Grand potential of free fermions on the maple-leaf lattice with two types of bond at T = 1

The infinite maple-leaf lattice has sites A to F in each cell (r₁,r₂). With a bare letter meaning cell 0, the bonds of type 1 are the translates of A–B, A–C, A–F(0,−1), B–C, B–E(−1,0), C–D, D–E, D–F and E–F; those of type 2 are the translates of A–D, A–E(0,−1), B–D(−1,0), B–F(0,−1), C–E(−1,0) and C–F. Spinless fermions hop with the one-particle matrix h, whose elements are −2 on type 1 and −1 on type 2, at zero chemical potential. With Boltzmann's constant 1, bound W = −T ln 2 − Ω, where Ω is the grand potential per site.

Bounds are rounded outwards (lower ones down, upper ones up), and the gaps between them come from the printed numbers.

Over h's eigenvalues ε, Ω = ⟨ε⟩/2 − T⟨ln 2cosh(ε/2T)⟩. So W is the mean of g(x) = ln cosh((1/2)√x) over the spectrum of x = h². As a sum of T ln(1 + x/ν²) over Matsubara frequencies ν, g has derivatives of alternating sign. The largest absolute row sum of h is 8, so x ≤ 64.

Summing the squares in a row of hᵏ gives the diagonal of h²ᵏ.
h²: 3×2² + 2×1² = 14; h⁴: 14² + 4×6² + 4×4² + 4×2² + 2×1² = 422.

For k = 0, 1, …, the moments mₖ = ⟨xᵏ⟩ begin 1, 14, 422, 17702, 854838, 44005654, 2350115174, 128764493830. The means of (64 − x)xᵏ begin 50, 474, 9306, 278090, 10703978, 466246682.

A Gauss, Radau or Lobatto rule replaces the spectrum by a few weighted nodes with the same moments up to order K, fixing none, one or both ends of x's range as nodes. The others are the roots of a polynomial that is orthogonal under the weight which vanishes at those ends. The rule integrates a Hermite interpolant of g, whose remainder has one sign, so rules with a node at 0 give lower bounds and the others upper bounds.
K = 1: Lobatto gives (25/32) g(0) + (7/32) g(64), so W ≥ 0.723.
   Gauss gives g(14), so W ≤ 1.202.
K = 2: Radau gives (113/211) g(0) + (98/211) g(211/7), so W ≥ 0.954.
   Radau gives 0.9171 g(237/25) + (113/1363) g(64) ≈ 0.8174 + 0.2742, so W ≤ 1.092.
K = 3: Lobatto gives 0.4040 g(0) + 0.5442 g(1551/79) + 0.05182 g(64) ≈ 0 + 0.835 + 0.171, so W ≥ 1.006.
   Gauss, from the roots of 113x² − 5897x + 34872, gives 0.8134 g(6.799) + 0.1866 g(45.39) ≈ 0.555 + 0.499, so W ≤ 1.054.
K = 4: Radau, from the roots of 4359x² − 281093x + 2961302, gives 0.29227 g(0) + 0.58619 g(13.263) + 0.12154 g(51.223) ≈ 0 + 0.676 + 0.351, so W ≥ 1.027.
   Radau, from the roots of 15039x² − 593341x + 2825814, gives 0.7365 g(5.541) + 0.23074 g(33.913) + 0.03272 g(64) ≈ 0.423 + 0.513 + 0.108, so W ≤ 1.044.
K = 5: Lobatto, from the roots of x² − 54.9793x + 492.716, gives 0.2499 g(0) + 0.591891 g(11.2735) + 0.13774 g(43.706) + 0.020425 g(64) ≈ 0 + 0.6037 + 0.3600 + 0.0675, so W ≥ 1.0312.
   Gauss, from the roots of 432749x³ − 34310210x² + 628193125x − 1976317928, gives 0.598106 g(3.95957) + 0.30857 g(21.381) + 0.093322 g(53.943) ≈ 0.25714 + 0.50254 + 0.27808, so W ≤ 1.0378.

Gaps are relative to the last row's midpoint, W ≈ 1.03, and some odd K are skipped.
K | W ≥ | W ≤ | gap/W
6 | 1.0326 | 1.0352 | 0.25%
7 | 1.03310 | 1.03409 | 0.096%
8 | 1.03342 | 1.03383 | 0.040%
10 | 1.033593 | 1.033665 | 0.0070%
12 | 1.033613 | 1.033627 | 0.0014%
14 | 1.0336190 | 1.0336214 | 0.00023%
15 | 1.0336196 | 1.0336207 | 0.00011%
These rules and 20 exact moments took 0.3 s. The high-temperature series begins 7/4 − 211/96 + 8851/1440 − 807347/35840 ≈ −16.83, with growing terms. At K = 8, knowing only x ≤ 128 gives W ≤ 1.03397, and having no ceiling W ≤ 1.03409, which multiply the gap by 1.3 and 1.6.

Now reverse the hopping's sign on the E–F and C–F bonds.
At A, h²: 3×2² + 2×1² = 14; h⁴: 14² + 4×6² + 2×4² + 4×2² + 2×1² = 390.
At B, D and E, h²: 3×2² + 2×1² = 14; h⁴: 14² + 3×6² + 3×4² + 5×2² + 2×1² = 374.
At C, h²: 3×2² + 2×1² = 14; h⁴: 14² + 4×6² + 3×4² + 4×2² + 2×1² = 406.
At F, h²: 3×2² + 2×1² = 14; h⁴: 14² + 3×6² + 2×4² + 5×2² + 2×1² = 358.
The moments become 1, 14, 1138/3, 12258, 1257922/3, 44336102/3, …, first differing at m₂. With the same K for both models, it takes K = 6 to prove that this lowers Ω, by W ≥ 1.0388 against the old bound, W ≤ 1.0352.